Error bounds on the dipole moment μ_z of carbon monosulfide

Carbon monosulfide, CS, has a bond of 1.53 Å, with z pointing from C to S. Ĥ is the Coulomb Hamiltonian of 10 electrons (12 more are frozen) in 8 orbitals: 5σ² 6σ² 7σ² 2π⁴ of Hartree–Fock (RHF) in cc-pVTZ, and the span of their 3 most occupied MP2 natural virtuals. Its rounded integrals define a finite-basis problem, not the continuum one. Energies are in mEh, with totals counted from E(RHF) = −435.353 Eh. The Fock levels are 5σ −1102 (59% on S), 6σ −691 (67% on S), 7σ −469 (78% on C), 2π −463 (72% on S), 3π 132 (70% on C) and 8σ 463 (55% on S). Percentages are uncertified weights of orbitals on atoms and, below, of vectors in excitations i → a of the RHF determinant (only the largest are listed).

ψ is the lowest of 328 ¹A₁ states (in C₂v), and A is the dipole moment μ_z, Σqz over all charges q, about the centre of nuclear charge (in D). Operators are projected on these states. Enclose ⟨A⟩ in ψ from the means E, a and standard deviations σ, Δ of Ĥ, A in trial states φ: the normalized Møller–Plesset wavefunctions through a given order. A sharp floor under the second level may be used. Bounds are rounded outwards. Widths are taken from the printed bounds; other table entries, intermediate steps and diagnostics use unrounded values.

As an exception, ratios quoted in the text come from the printed numbers. Bounds on sin θ are rounded up, and the worst-case cos θ down.

The one-electron matrix of A has the rounded eigenvalues −5.04, −2.36 (×2), −0.59, 3.1, 4.43 (×2), 7.5, and the frozen electrons add −9.35. Filling the unrounded ones from either end with 5 pairs gives A₋ = −23.9 ≤ A ≤ A₊ = 28.4. Shell by shell, RHF gives −9.355 (frozen electrons) + 2×1.028 (5σ) − 2×0.680 (6σ) + 2×4.801 (7σ) + 4×0.161 (2π) ≈ 1.59. The determinant's Δ² = 4×3.28² (2π → 3π) + 2×2.33² (7σ → 8σ) + 2×1.65² (6σ → 8σ) + … ≈ 7.74², and its σ² = 375² is 34% 2π² → 3π², 19% 7σ 2π → 3π 8σ and 11% 6σ 2π → 3π 8σ. The second ¹A₁ level (93% 2π → 3π), rounded down, is β = 172. A verified Cholesky factorization of Ĥ − β plus a rank-one term proves that only ψ lies below it (this step needs the whole matrix, and is not timed below).

Write ψ = φ cos θ + χ sin θ, with χ ⊥ φ. Any admixture of levels above β adds to the spread of φ's energy, so (Temple, Eckart) tan θ ≤ σ/(β − E), which for order 1 is 160.1/(172 + 88.0): at worst, sin θ = 0.525 and cos θ = 0.8511. If B ⪰ 0 has mean b in φ, Cauchy–Schwarz gives ⟨B⟩ ≥ ⟨ψ|B|φ⟩²/b ≥ (b cos θ − Δ sin θ)²/b for a positive bracket (Weinhold). Here a = 1.70 and Δ = 5.968. For B = A + 23.9 the bracket is 25.60×0.8511 − 5.968×0.525 = 18.65, so ⟨A⟩ ≥ −23.9 + 18.65²/25.60 ≈ −11. For B = 28.4 − A the bracket is 26.70×0.8511 − 5.968×0.525 = 19.59, so ⟨A⟩ ≤ 28.4 − 19.59²/26.70 ≈ 14.1.

The same steps for each trial state, with the milliseconds taken to find it, give:
φ | dimension | ms | E | σ | a | Δ | sin θ ≤ | lower | upper
RHF | 1 | <0.1 | 0.0 | 375 | 1.59 | 7.74 | 0.909 | −23.4 | 27.8
order 1 | 44 | <0.1 | −88.0 | 160 | 1.70 | 5.97 | 0.525 | −10.3 | 14.1
order 2 | 251 | 0.1 | −98.2 | 66.8 | 2.05 | 5.87 | 0.240 | −2.1 | 6.3
order 3 | 328 | 0.2 | −100.0 | 31.0 | 1.89 | 5.77 | 0.114 | 0.2 | 3.6
order 4 | 328 | 0.2 | −100.4 | 14.6 | 1.98 | 5.78 | 0.0535 | 1.2 | 2.7
order 6 | 328 | 0.2 | −100.5 | 2.91 | 1.96 | 5.77 | 0.0107 | 1.83 | 2.09
order 8 | 328 | 0.3 | −100.5 | 0.606 | 1.962 | 5.76 | 0.00223 | 1.936 | 1.989

The RHF value, 1.5851, is first excluded by order 6, and order 8 proves that correlation in this space raises ⟨A⟩ by 0.350 to 0.404 D. ⟨A⟩ is positive, as order 3 is the first to prove, so that the C end is the negative one. The width at order 8 is 14% of 0.379, the distance from RHF's 1.585 to the uncertified true 1.964.

Diagonalization (uncertified) gives E₀ = −100.48 and ⟨A⟩ = 1.9637, and locates the slack. For some of the trial states, the table compares the bound on sin θ that an exact E₀ would allow with the true value, and then shows what the error χ is made of and how much it changes ⟨A⟩:
φ | E − E₀ | Eckart's √((E − E₀)/(β − E₀)) | true sin θ | χ | unsigned cosine of χ and (A − a)φ | linear term, sin 2θ ⟨χ, Aφ⟩ | ⟨A⟩ − a
order 1 | 12 | 0.22 | 0.10 | 32% singles | 0.22 | 0.26 | 0.26
order 2 | 2.3 | 0.092 | 0.045 | 47% doubles | 0.18 | −0.095 | −0.091
order 3 | 0.51 | 0.044 | 0.023 | 40% doubles | 0.29 | 0.076 | 0.076
order 4 | 0.12 | 0.021 | 0.011 | 51% doubles | 0.096 | −0.012 | −0.012
order 6 | 0.0065 | 0.0049 | 0.0029 | 56% doubles | 0.022 | 0.00076 | 0.00076

At order 2, the bound on sin θ is 5.3 times the truth: it allows for an error only 272 above E₀, while the root-mean-square excitation is 1490.

With order 8's sin θ ≤ 0.00223, other observables are bounded too:
observable | range | RHF | a | Δ | lower | upper
occupation of 3π, the number of electrons in that shell | [0, 4] | 0 | 0.1328 | 0.489 | 0.1306 | 0.1351
spatial extent, Σr² over the 10 active electrons, about the centre of nuclear charge (in a₀²) | [46.5, 72.6] | 61.877 | 61.890 | 2.47 | 61.879 | 61.902

Varying C–S, with new orbitals, order 8 gives:
C–S | β − E | σ | sin θ ≤ | range | a | Δ | lower | upper
1.30 Å | 358 | 0.311 | 0.000869 | [−23.3, 23.7] | 2.896 | 5.19 | 2.887 | 2.906
1.53 Å | 272 | 0.606 | 0.00223 | [−23.9, 28.4] | 1.962 | 5.76 | 1.936 | 1.989
1.80 Å | 192 | 69.1 | 0.340 | [−24.6, 34.4] | 1.0 | 6.38 | −5.9 | 8.8
2.10 Å | −627 | 1430 | no bound | – | – | – | – | –
2.40 Å | 78 | 396 | 0.982 | [−27.5, 42.9] | −0.8 | 8.16 | A₋ | A₊